Exactly solvable pieces for the spin-1 Heisenberg model on the honeycomb lattice with third-neighbour bonds, J = (1, 2/3)

Spins 1 sit on the infinite honeycomb lattice with third-neighbour bonds. Its 2D cell has two sites (A1, A2), and A2(−1,0) is A2 shifted by (−1,0) cells. Each cell's six bonds form two symmetry classes:
class 1, J₁ = 1: A1–A2, A1–A2(−1,0), A1–A2(0,−1) (first neighbours, making a connected net)
class 2, J₂ = 2/3: A1–A2(1,−1), A1–A2(−1,1), A1–A2(−1,−1) (third neighbours, making separate nets)
H = Σ J Sᵢ·Sⱼ counts each bond once, with ħ = 1. Bound the ground-state energy per site, e.

Decimal bounds are rounded outwards (lower ones down, upper ones up). Gaps and percentages come from the printed numbers.

Let cₖ be the mean of ⟨S·S⟩ over class k. The classes have 3/2 and 3/2 bonds per site, so e = (3/2)c₁ + c₂. An operator inequality on a small piece, averaged over its symmetry copies, constrains c₁ and c₂ in any state. Minimizing e under such constraints gives a lower bound. A piece's sites are numbered as listed, and a sum of spins shares its letter with its quantum number.

Single bonds allow −2 ≤ c₁, c₂ ≤ 1, so e ≥ −5, with the optimum c = (−2, −2).

Stars.
(a) On the four-arm star {A1, A2, A2(−1,0), A2(0,−1), A2(1,−1)}, K = S₂+S₃+S₄+S₅ and T = S₁+K give S₁·K = (1/2)T(T+1) − (1/2)K(K+1) − 1, with minimum −5 at (K, T) = (4, 3) (next −4 at (3, 2), then −3 at (2, 1)). Its bonds 1–2, 1–3, 1–4 (class 1) and 1–5 (class 2) give 3c₁ + c₂ ≥ −5, which the last optimum's −8 violates.
(b) On the six-arm star {A1, A2, A2(−1,0), A2(0,−1), A2(1,−1), A2(−1,1), A2(−1,−1)}, K = S₂+…+S₇ and T = S₁+K give S₁·K = (1/2)T(T+1) − (1/2)K(K+1) − 1, with minimum −7 at (K, T) = (6, 5) (next −6 at (5, 4), then −5 at (4, 3)). Its bonds 1–2, 1–3, 1–4 (class 1) and 1–5, 1–6, 1–7 (class 2) give 3c₁ + 3c₂ ≥ −7, which the last optimum's −12 violates.
By (a) and (b), e = (1/4)(3c₁ + c₂) + (1/4)(3c₁ + 3c₂) ≥ −5/4 − 7/4 = −3, now at c = (−4/3, −1).

Complete multipartite pieces.
(c) On the square {A1, A1(1,0), A2(0,−1), A2(1,−1)} (opposite corners first), K = S₁+S₂, L = S₃+S₄ and T = K+L give K·L = (1/2)T(T+1) − (1/2)L(L+1) − (1/2)K(K+1), with minimum −6 at (K, L, T) = (2, 2, 0) (next −5 at (2, 2, 1)). Its bonds 1–3, 2–4 (class 1) and 1–4, 2–3 (class 2) give 2c₁ + 2c₂ ≥ −6, which the last optimum's −14/3 satisfies.
They gain nothing, as c = (−4/3, −1) still satisfies all 3 inequalities kept for these pieces. The others are 3c₁ + c₂ ≥ −6, from equal weights on the square {A1, A1(1,0), A2, A2(0,−1)} (opposite corners first); and 4c₁ + 2c₂ ≥ −8, from equal weights on the complete bipartite graph of 2 + 3 sites {A1, A1(1,0), A2, A2(0,−1), A2(1,−1)}.

Trial states give upper bounds.
Put A2 down and A1 up in every cell. Then 3 of 3 and 3 of 3 bonds are antiparallel, so c = (−1, −1) and e ≤ −5/2 = −2.5.
On each antiparallel bond, with i up and j down, now apply exp(−2iθ SˣᵢSʸⱼ), and write s = sin θ, u = cos θ. These gates commute, and a partner of spin S shortens a site's mean spin by u^(2S). Summing 2S over a site's partners gives m = 12. With g = uᵐ⁻¹, a gated bond's ⟨S·S⟩ is multiplied by gᵢgⱼ + s(gᵢ + gⱼ):
  c₁ = −u²² − 2su¹¹
  c₂ = −u²² − 2su¹¹
At s = 0.09, c ≈ (−1.08655, −1.08655) and e ≤ −2.7163.

Each row keeps the pieces above it, except in the last column. Gaps run from the exact fractions above to the −2.7163 of the gated state, relative to its magnitude.
pieces added | inequalities kept for these pieces (the strongest for each left side) | e ≥ | gap | e ≥ from these and single bonds
single bonds | 4 | −5.0000 | 84% | −5.0000
stars | 7 | −3.0000 | 10% | −3.0000
complete multipartite pieces | 3 | −3.0000 | 10% | −3.5000
The last column also rests on:
  for complete multipartite pieces, e = (1/4)(2c₁ + 2c₂) + (1/4)(4c₁ + 2c₂) ≥ −3/2 − 2 = −7/2
Of the inequalities kept in all rows together, five aren't printed above, as no bound in the table needs them.

So −3.0000 ≤ e ≤ −2.7163. The gated state leaves slack 0.6538 in (a) and 0.4807 in (b). Multiplied by 1/4 and 1/4, that is 58% and 42% of the gap of 0.2837. With e ≤ −2.7163, single bonds and the lettered inequalities force −1.523 ≤ c₁ ≤ −0.765; −1.568 ≤ c₂ ≤ −0.432.

Varying J₂ alone also uses:
  3c₁ ≥ −4, from equal weights on the three-arm star {A1, A2, A2(−1,0), A2(0,−1)}
  c₁ + 3c₂ ≥ −5, from equal weights on the four-arm star {A1, A2, A2(1,−1), A2(−1,1), A2(−1,−1)}
The bound is then a broken line:
J₂ | optimal c | e ≥
0 to 1 | (−4/3, −1) | −2 − (3/2)J₂
1 to 2 | (−1, −4/3) | −3/2 − 2J₂